A two-dimensional donor in a disc with a magnetic field and a Robin wall: Temple and Lehmann bounds

In effective atomic units, H = ½(−i∇ + A)² − 1/r acts in the 2D continuum region r < 4, with ∂ψ/∂r = −ψ at r = 4. The vector potential A_φ = 0.25r describes a uniform field B = 0.5. States go as e^(imφ). Enclose E, the second level with m = −3. Levels are counted within that sector.

Bounds, including intermediate ones, are rounded outwards (lower ones down, upper ones up). Gaps and percentages come from the printed numbers.

If E < ρ ≤ E₃, the third level, then (H − E)(H − ρ) ≥ 0. That gives Temple's E ≥ ⟨H⟩ − variance/(ρ − ⟨H⟩) whenever ⟨H⟩ < ρ. Here ½(m/r + A_φ)² = 4.5/r² − 0.75 + 0.03125r². A polynomial with two nodes whose local energy Hψ/ψ is proved to exceed 3.2 shows that E₃ does too. Take ρ = 3.2.

Put r = 4x and write the radial function as r³ f(x). On 0 < x < 1,
  Hf = [−x f″ − 7f′ − (8 + 24x − 16x³)f]/(32x).
The measure is x⁷ dx, and f needs f′(1) = −7f(1). The first three basis functions are
  f₁ = 8 − 7x,  Hf₁ = −(15/32)/x − 17/4 + (21/4)x + 4x² − (7/2)x³
  f₂ = 9x − 8x²,  Hf₂ = −(63/32)/x + 7/4 − (19/4)x + 6x² + (9/2)x³ − 4x⁴
  f₃ = 10x² − 9x³,  Hf₃ = −5 + (163/32)x − (21/4)x² + (27/4)x³ + 5x⁴ − (9/2)x⁵
i, j | ⟨fᵢ, fⱼ⟩ | ⟨fᵢ, Hfⱼ⟩ | ⟨Hfᵢ, Hfⱼ⟩
1, 1 | 41/90 | 64241/887040 | 2228969/30750720
1, 2 | 43/110 | 2967/36608 | 1860863/18450432
2, 2 | 113/330 | 123061/1281280 | 13091387/92252160
1, 3 | 15/44 | 71/832 | 45750799/369008640
2, 3 | 521/1716 | 87/832 | ≈0.176484512
3, 3 | 149/546 | 14939/128128 | 70060301/313657344

The 2×2 secular equation ε² − 1.62982ε + 0.121576 ≈ 0 has roots 0.078363 and 1.5515 (rounded up), so E ≤ 1.5515. Lehmann's vector, which maximizes the Temple bound, is near
  f = 5f₁ − 6f₂ = 40 − 89x + 48x²,
  Hf = (303/32)/x − 127/4 + (219/4)x − 16x² − (89/2)x³ + 24x⁴,
with ⟨H⟩ ≈ 1.549 and variance 0.9230. Subtracting 0.9230/1.651 ≈ 0.559 gives E ≥ 0.990.
The 3×3 secular equation ε³ − 5.23125ε² + 5.41984ε − 0.388146 ≈ 0 has roots 0.077298, 1.3045 and 3.8496 (rounded up), so E ≤ 1.3045. Lehmann's vector is near
  f = 15f₁ − 30f₂ + 14f₃ = 120 − 375x + 380x² − 126x³,
  Hf = (1665/32)/x − 745/4 + (4681/16)x − (387/2)x² − 93x³ + 190x⁴ − 63x⁵,
with ⟨H⟩ = 499659/382592 ≈ 1.30598 and variance 0.02423. Subtracting 0.02423/1.894 ≈ 0.01279 gives E ≥ 1.2931.

More polynomials close the gap, which is given relative to Δ = E₃ − E ≈ 1.91:
functions | Ritz upper | Temple with Ritz's vector | Lehmann lower | gap/Δ | seconds
2 | 1.56 | 0.99 | 0.99 | 0.30 | 0.002
3 | 1.305 | 1.290 | 1.293 | 0.0063 | 0.003
4 | 1.3043 | 1.2886 | 1.2952 | 0.0048 | 0.005
5 | 1.30128 | 1.30090 | 1.30117 | 5.8e-5 | 0.006
7 | 1.3012495 | 1.3012451 | 1.3012473 | 1.2e-6 | 0.01
9 | 1.301249220 | 1.301249202 | 1.301249208 | 6.3e-9 | 0.01

At ρ = 3.2, raising the lower bound from 1.293 to 1.301249208 closes 69% of the 3-function gap.

Local-energy bounds on the lowest level at five values of m:
m | lower | upper
1 | 0.2212 | 0.2213
0 | −1.9885 | −1.9884
−1 | −0.2788 | −0.2787
−2 | −0.0791 | −0.0790
−3 | 0.0771 | 0.0772
So E lies above the lowest levels of m = 1, 0, −1, −2 and −3.